The double occupancy of C6 in the phenoxyl radical from density matrices under an energy cap

The phenoxyl radical, C₆H₅O, is the planar ring C(O)–CH–CH–CH–CH–CH, numbered 1 to 6 in that order, with O7 on C1. The ring atoms lie on a circle in the yz plane, with z pointing from its centre to C1 and numbers increasing from +z towards +y, and outside bonds are radial. Its bonds, and their symmetric copies, are C1–C2 = 1.45, C2–C3 = 1.38, C3–C4 = 1.41, C1–O7 = 1.25 and C–H = 1.09 Å. Ĥ is the Coulomb Hamiltonian of 7 π electrons (42 more are frozen) in 7 orbitals: π₁² π₂² π₃² π₄¹ of Hartree–Fock (ROHF) in cc-pVDZ, and the 3 virtual π combinations closest to the STO-3G space. Its rounded integrals define a finite-basis problem, not the continuum one. Energies are in mEh, with totals counted from E(ROHF) = −304.957 Eh. The spin-averaged Fock levels are π₁ −541 (31% on C1), π₂ −428 (35% on C4), π₃ −359 (26% each on C3 and C5), π₄ −171 (62% on O7), π₅ 233 (26% each on C2 and C6), π₆ 247 (35% on C4) and π₇ 450 (19% on C1). Percentages are uncertified weights of orbitals on atoms and, below, of vectors in excitations i → a of the ROHF determinant (only the largest are listed).

ψ is the lowest of 404 ²B₁ states (in C₂v), and A is the double occupancy of C6, n↑n↓ in its atomic π orbital, averaged over its C₂v images. Operators are projected on these states. Atomic orbitals are the valence STO-3G functions, projected on the active orbitals and Löwdin-orthogonalized. Enclose ⟨A⟩ in ψ by semidefinite programs over the 365 elements of the spin-averaged one- and two-electron density matrices, given the electron number N, the spin S and an upper bound U on the energy. Only the mean of S² is imposed, which is weaker than working in the state of largest S_z. Bounds are rounded outwards. Widths are taken from the printed bounds; other table entries, intermediate steps and diagnostics use unrounded values.

On the ²B₁ states, verified factorizations give A₋ = 0 ≤ A ≤ A₊ = 1. Every state has ⟨O†O⟩ ≥ 0 for O ~ aa (D), a†a† (Q) and a†a (G), and ⟨O†O + OO†⟩ ≥ 0 for aaa (T1) and a†aa (T2). For O ~ a†a that keep its spin and spatial symmetry, the eigenstate ψ also obeys 11 Brillouin equations ⟨[Ĥ, O]⟩ = 0 (B) and, being the lowest, stability, ⟨[O†, [Ĥ, O]]⟩ ≥ 0 (St). So ⟨A⟩ lies between the extremes of A over all density matrices that pass these tests and have ⟨Ĥ⟩ ≤ U; no gap is needed. With U = −88.07, from full CI, verified dual solutions give these intervals, whose widths are in units of 0.0661, the distance from ROHF's 0.2110 to the uncertified true 0.1449:
conditions | largest block | seconds | energy ≥ | ⟨A⟩ | width
D and occupations ≤ 2 | 18 | 0.44 | −1649 | [A₋, 1.82] | 28
DQ | 18 | 0.64 | −514 | [A₋, 0.52] | 7.9
DQG | 29 | 1.3 | −110 | [0.05, 0.25] | 3.0
DQG + B | 29 | 1.3 | −110 | [0.08, 0.20] | 1.8
DQG + T1 + T2 | 185 | 26 | −92.6 | [0.099, 0.190] | 1.4
DQG + T1 + T2 + B | 185 | 26 | −92.6 | [0.116, 0.169] | 0.80

B removes 40% of the DQG width. It cannot raise the energy bound, since the relaxed set is closed under orbital rotations. T1 and T2 take the distance from that bound to U from 21.93 to 4.53, for which a square-root law predicts a width of 0.2×√(4.53/21.93) ≈ 0.091; it is 0.091. Keeping occupations between 0 and 2, DQG + B gives [0.05, 0.21] without D, [0.06, 0.21] without Q and [A₋, 0.50] without G.

On states of this N and S, with the squares O†O sorted by O's spin, the DQG certificates read, with rounded multipliers, A − 0.05 ⪰ 0.00153(U − Ĥ) + squares, whose mean in ψ includes 40% from singlet D, 24% from singlet G and 19% from triplet G; and 0.25 − A ⪰ 0.00282(U − Ĥ) + squares, whose mean in ψ includes 46% from singlet G, 25% from triplet G and 16% from singlet D. DQG's extreme one-electron density matrices (uncertified) differ most in:
element | at the minimum | in ψ | at the maximum
π₃–π₅ | −0.123 | 0.013 | 0.174
π₁–π₄ | 0.134 | 0.052 | −0.054
π₁–π₇ | 0.067 | 0.008 | −0.072
π₁–π₆ | −0.071 | 0.005 | 0.055
The minimum has |⟨[Ĥ, O]⟩| = 180 for the rotation of π₃ into π₅, and a violated doublet T2 condition, led by a†(π₄) a(π₃) a(π₅). The maximum has |⟨[Ĥ, O]⟩| = 190 for the rotation of π₃ into π₅, and a violated doublet T2 condition, led by a†(π₄) a(π₃) a(π₅).

Looser caps give these intervals, beside the extremes over genuine states under the same cap:
cap U | all ²B₁ states (uncertified) | DQG | DQG + B | DQG + B + St
none | – | [A₋, A₊] | [A₋, 0.95] | [A₋, 0.68]
0 (ROHF) | [0.01, 0.39] | [0.00, 0.41] | [0.02, 0.30] | [0.02, 0.30]
−80.3 (CISD) | [0.09, 0.21] | [0.04, 0.27] | [0.07, 0.21] | [0.07, 0.21]
−88.07 (full CI) | [0.1433, 0.1466] | [0.05, 0.25] | [0.08, 0.20] | [0.08, 0.20]

Under the ROHF cap, DQG + B gives a narrower interval than perfect knowledge of which density matrices belong to states would. With no cap, B and St leave 68% of DQG's interval, and B alone 95%. The ROHF value, 0.211002, is first excluded by DQG + B, and DQG + T1 + T2 + B proves that correlation in this space lowers ⟨A⟩ by 0.042 to 0.096.